The three lowest ³Pᵉ levels of He, with all forces screened at κ = 0.03

Two electrons move in continuous space around a fixed nucleus of charge 2. In atomic units,
H = p₁²/2 + p₂²/2 − 2exp(−0.03r₁)/r₁ − 2exp(−0.03r₂)/r₂ + exp(−0.03r₁₂)/r₁₂.
The ³Pᵉ sector has L = 1, even parity and antisymmetry in the positions of 1 and 2. It has no s orbitals, so its continuum starts at E∞, the screened 2p energy of He⁺. Enclose its lowest levels E₁ ≤ E₂ ≤ E₃, relative to the binding energies Bₖ = E∞ − Eₖ, taking the bound on E₄ from a homotopy.

Bounds and the final ranges are rounded outwards (lower ends down, upper ends up), but Ritz values along the path to the nearest. Gaps, shortfalls and margins come from the printed numbers, unless stated otherwise.

The start. Dropping exp(−0.03r₁₂)/r₁₂ leaves H(0), two electrons in −2exp(−0.03r)/r. Counting nodes in interval arithmetic gives −0.4421869155 ≤ E∞ ≤ −0.4421869154. Every other orbital with l ≥ 1 lies above −0.17, and twice that exceeds E∞, so below E∞ one electron stays in 2p. Screening raises a level by between 0 and 0.06:
orbital | Coulomb | screened ≥ | Coulomb + 0.06
2p | −0.500000 | −0.442187 | −0.440000
3p | −0.222222 | −0.167492 | −0.162222
4p | −0.125000 | −0.074252 | −0.065000
5p | −0.080000 | −0.033904 | −0.020000
6p | −0.055556 | −0.014570 | 0.004444
7p | −0.040816 | −0.005212 | 0.019184
8p | −0.031250 | −0.001127 | 0.028750
Adding E∞, the lowest ³Pᵉ levels of H(0) are at least −0.88438 (2p²), −0.60968 (2p3p), −0.51644 (2p4p), −0.47610 (2p5p), −0.45676 (2p6p), −0.44740 (2p7p) and −0.44332 (2p8p).

The homotopy. H(t) = H(0) + t exp(−0.03r₁₂)/r₁₂ increases with t, so a lower bound on a level holds for all later t. Each step picks a t at which level j is still under the known bound ρ on level j + 1, and bounds level j by Temple's inequality, Eⱼ ≥ ⟨H⟩ − σ²/(ρ − ⟨H⟩), for a function of 99 terms with variance σ². It starts from H(0)'s level 7, and rounds each bound down:
t | known | ⟨H(t)⟩ | σ² | new
0.425 | E₇ ≥ −0.44332 | −0.443502 | 3.20e-8 | E₆ ≥ −0.44368
0.785 | E₆ ≥ −0.44368 | −0.443860 | 3.76e-8 | E₅ ≥ −0.44407
1 | E₅ ≥ −0.44407 | −0.445723 | 4.32e-8 | E₄ ≥ −0.44575
So the index falls from 7 to 4, and that level's Ritz value at t = 1 is −0.44572.

The lowest Ritz values along the path, in the homotopy's space of 99 terms:
t | E₁ | E₂ | E₃ | E₄ | E₅
0 | −0.88437 | −0.60968 | −0.51644 | −0.47609 | −0.45676
0.25 | −0.81208 | −0.57104 | −0.49695 | −0.46568 | −0.45127
0.5 | −0.74461 | −0.53713 | −0.48018 | −0.45709 | −0.44707
0.75 | −0.68189 | −0.50809 | −0.46632 | −0.45041 | −0.44416
1 | −0.62387 | −0.48409 | −0.45555 | −0.44572 | −0.44256

Temple and Lehmann. Take the bound on E₄ as ρ = −0.44575. No level lies between E₃ and ρ, so (H − E₃)(H + 0.44575) ≥ 0. Any ψ with ⟨H⟩ < −0.44575 and variance σ² then gives E₃ ≥ ⟨H⟩ − σ²/(−0.44575 − ⟨H⟩). Temple's bound uses the third Rayleigh–Ritz function, and Lehmann's the function that maximizes the right-hand side, among
ψ = AP(Ω) exp(−r₁ − 0.33r₂) + AP(Ω − 2) exp(−1.5r₁ − 1.5r₂) − (1 ↔ 2),
where wⱼ = xⱼ + iyⱼ, A = w₁z₂ − z₁w₂, and each P(n) is any polynomial of degree n in r₁, r₂, r₁₂ (absent for n < 0). The table gives the Ritz upper bound, that function's variance, the two lower bounds, and the gap from Lehmann to Ritz.
Ω | terms | Ritz | σ² | Temple | Lehmann | gap/B₃ | seconds
1 | 4 | −0.174 | 0.0735 | – | – | – | 0.08
2 | 11 | −0.4516 | 0.00143 | −0.70 | −0.486 | 2.6 | 0.2
3 | 23 | −0.4549 | 2.03e-4 | −0.478 | −0.4632 | 0.62 | 0.4
4 | 42 | −0.4554 | 5.08e-5 | −0.4607 | −0.4567 | 0.097 | 0.8
5 | 69 | −0.455542 | 4.75e-6 | −0.45603 | −0.455639 | 0.0073 | 2
6 | 106 | −0.4555494 | 8.40e-7 | −0.455636 | −0.4555578 | 6.3e-4 | 3
7 | 154 | −0.45555019 | 5.85e-8 | −0.4555562 | −0.45555071 | 3.9e-5 | 6
Up to Ω = 1 the Ritz value exceeds −0.44575, so no lower bound is given. Interval arithmetic certifies −0.45555071 ≤ E₃ ≤ −0.45555019, and the upper bound gives the scale B₃ ≈ 0.01336.

A certificate of 10 terms:
ψ = (1 − 0.43r₂ + 0.044r₁₂ + 0.063r₂² − 0.014r₂r₁₂ − 0.0054r₂³ + 0.00078r₂²r₁₂ + 0.00021r₂⁴) A exp(−r₁ − 0.33r₂) + (−0.27r₁r₂ + 0.47r₂r₁₂) A exp(−1.5r₁ − 1.5r₂) − (1 ↔ 2)
has ⟨H⟩ ≈ −0.45501 and σ² ≈ 4.89e-5. Subtracting 4.89e-5/0.00926 gives E₃ ≥ −0.4603, which is 0.36 B₃ short of the upper bound. Refitting without each term in turn, with unrounded coefficients, multiplies the shortfall by 2.3, 2.1, 1.4, 1.8, 1.5, 1.9, 1.5, 2.7, 1.2, 1.5.

What mattered for E₃. With the space at Ω = 6 restricted in one way at a time, the unrounded bounds lie this far from the unrounded Ritz value at Ω = 7, in units of B₃:
restriction | terms | Ritz above | Lehmann below
full space | 106 | 5.5e-5 | 5.6e-4
without exp(−1.5r₁ − 1.5r₂) | 84 | 4.2e-4 | 0.036
no r₁₂ in P | 37 | 0.025 | 0.23
even powers of r₁₂ in P | 64 | 6.1e-4 | 0.13
P linear in r₁₂ | 64 | 9.3e-5 | 0.012
P quadratic in r₁₂ | 83 | 5.6e-5 | 7.9e-4

Level 2. The lower bound on E₃, rounded down, now serves as ρ = −0.4556, with
ψ = AP(Ω) exp(−r₁ − 0.56r₂) + AP(Ω − 2) exp(−1.5r₁ − 1.5r₂) − (1 ↔ 2).
Ω | terms | Ritz | σ² | Temple | Lehmann | gap/B₂ | seconds
1 | 4 | −0.4609 | 0.00822 | −2.1 | −0.63 | 4.0 | 0.09
2 | 11 | −0.4817 | 8.08e-4 | −0.513 | −0.4914 | 0.23 | 0.2
3 | 23 | −0.48377 | 2.03e-4 | −0.4910 | −0.48474 | 0.023 | 0.5
4 | 42 | −0.484058 | 2.33e-5 | −0.48488 | −0.484136 | 0.0019 | 0.8
5 | 69 | −0.4840832 | 2.73e-6 | −0.484180 | −0.4840895 | 1.5e-4 | 2
6 | 106 | −0.48408533 | 2.33e-7 | −0.4840936 | −0.48408582 | 1.2e-5 | 3
7 | 154 | −0.484085482 | 1.89e-8 | −0.48408615 | −0.484085546 | 1.5e-6 | 6
At Ω = 2, by the unrounded values, Lehmann gives up about 8.0e-4 in ⟨H⟩ to cut σ² from 8.08e-4 to 2.64e-4. So −0.484085546 ≤ E₂ ≤ −0.484085482, and the upper bound gives the scale B₂ ≈ 0.04190.

A certificate of 9 terms:
ψ = (r₂ − 0.11r₁ + 0.4r₁₂ − 0.35r₂² − 0.09r₂r₁₂ + 0.043r₂³ − 0.003r₂⁴) A exp(−r₁ − 0.56r₂) + (2 + 3.1r₂) A exp(−1.5r₁ − 1.5r₂) − (1 ↔ 2)
has ⟨H⟩ ≈ −0.48371 and σ² ≈ 9.72e-5. Subtracting 9.72e-5/0.02811 gives E₂ ≥ −0.4872, which is 0.074 B₂ short of the upper bound. Refitted without each term in turn, the shortfall grows by factors of 4.0, 1.9, 6.6, 3.0, 5.3, 2.2, 2.8, 2.1, 2.0.

Uncertified moments of three trial functions for E₂, where a cusp is the mean logarithmic slope of ψ/A at contact:
function | Ritz, Ω = 2 | Lehmann, Ω = 2 | Ritz, Ω = 7
⟨r₁⟩ = ⟨r₂⟩ | 5.912 | 5.684 | 6.606
⟨r₁₂⟩ | 9.777 | 9.357 | 11.11
⟨1/r₁₂⟩ | 0.1247 | 0.1333 | 0.1115
cusp in r₁ (Kato's value: −1) | −1.046 | −1.011 | −1.000
cusp in r₁₂ (Kato's value: 0.25) | 0.165 | 0.184 | 0.248

Level 1. The lower bound on E₂, rounded down, now serves as ρ = −0.485, with
ψ = AP(Ω) exp(−r₁ − r₂) + AP(Ω − 2) exp(−2.2r₁ − 2.2r₂) − (1 ↔ 2).
Ω | terms | Ritz | σ² | Temple | Lehmann | gap/B₁ | seconds
0 | 1 | −0.584 | 0.0258 | −0.85 | −0.85 | 1.5 | 0.04
1 | 3 | −0.619 | 0.00367 | −0.647 | −0.634 | 0.083 | 0.07
2 | 8 | −0.62351 | 4.43e-4 | −0.6268 | −0.62448 | 0.0053 | 0.2
3 | 16 | −0.623828 | 6.09e-5 | −0.62427 | −0.62394 | 6.2e-4 | 0.4
5 | 47 | −0.6238652 | 7.92e-7 | −0.6238710 | −0.6238667 | 8.3e-6 | 1
7 | 104 | −0.623865400 | 3.92e-9 | −0.623865429 | −0.623865411 | 6.1e-8 | 3
So −0.623865411 ≤ E₁ ≤ −0.623865400, and the upper bound gives the scale B₁ ≈ 0.1817.

A certificate of 8 terms:
ψ = (1 + 0.23r₁₂ + 0.082r₂² − 0.011r₁r₂ − 0.0061r₁₂² + 0.0096r₂³ − 0.017r₁r₂² + 0.012r₁r₂r₁₂) A exp(−r₁ − r₂) − (1 ↔ 2)
has ⟨H⟩ ≈ −0.623659 and σ² ≈ 4.88e-5. Subtracting 4.88e-5/0.138659 gives E₁ ≥ −0.62402, which is 8.5e-4 B₁ short of the upper bound. Refitted without each term in turn, the shortfall grows by factors of 270, 66, 7.6, 1.3, 2.1, 3.0, 8.8, 14.

Where the slack in E₁ is. By quadrature, each range of the larger distance holds these shares of the Ritz function's probability and variance:
max(r₁, r₂) | probability at Ω = 5 | σ² at Ω = 2 | σ² at Ω = 5
below 1 | < 0.1% | 17.8% | 7.2%
1 to 2 | 4.9% | 21.0% | 27.2%
2 to 5 | 73.8% | 46.6% | 55.1%
5 to 10 | 21.1% | 13.6% | 7.7%
above 10 | 0.2% | 1.0% | 2.8%

What the starting level buys:
start at t = 0 | steps in t | E₄ ≥ | margin over E₃'s upper bound, in B₃
E₄ ≥ −0.4761 | none | −0.4761 | too low
E₅ ≥ −0.45676 | 0.495 | −0.45763 | too low
E₆ ≥ −0.4474 | 0.455, 0.85 | −0.44857 | 0.52
E₇ ≥ −0.44332 | 0.425, 0.785, 1 | −0.44575 | 0.73

What follows. One unit of energy is about 27.211 eV, and the approximate values come from the lower ends. The last 2 columns show how far each lower bound falls short of the best upper one, divided by that level's scale.
k | Bₖ | ≈ Bₖ in eV | H(0) | Lehmann
1 | 0.181678484 to 0.181678496 | 4.94 | 1.4 | 6.1e-8
2 | 0.041898566 to 0.041898631 | 1.14 | 3.0 | 1.5e-6
3 | 0.01336327 to 0.01336380 | 0.364 | 4.6 | 3.9e-5
The fourth ³Pᵉ level is bound by at most 0.0036.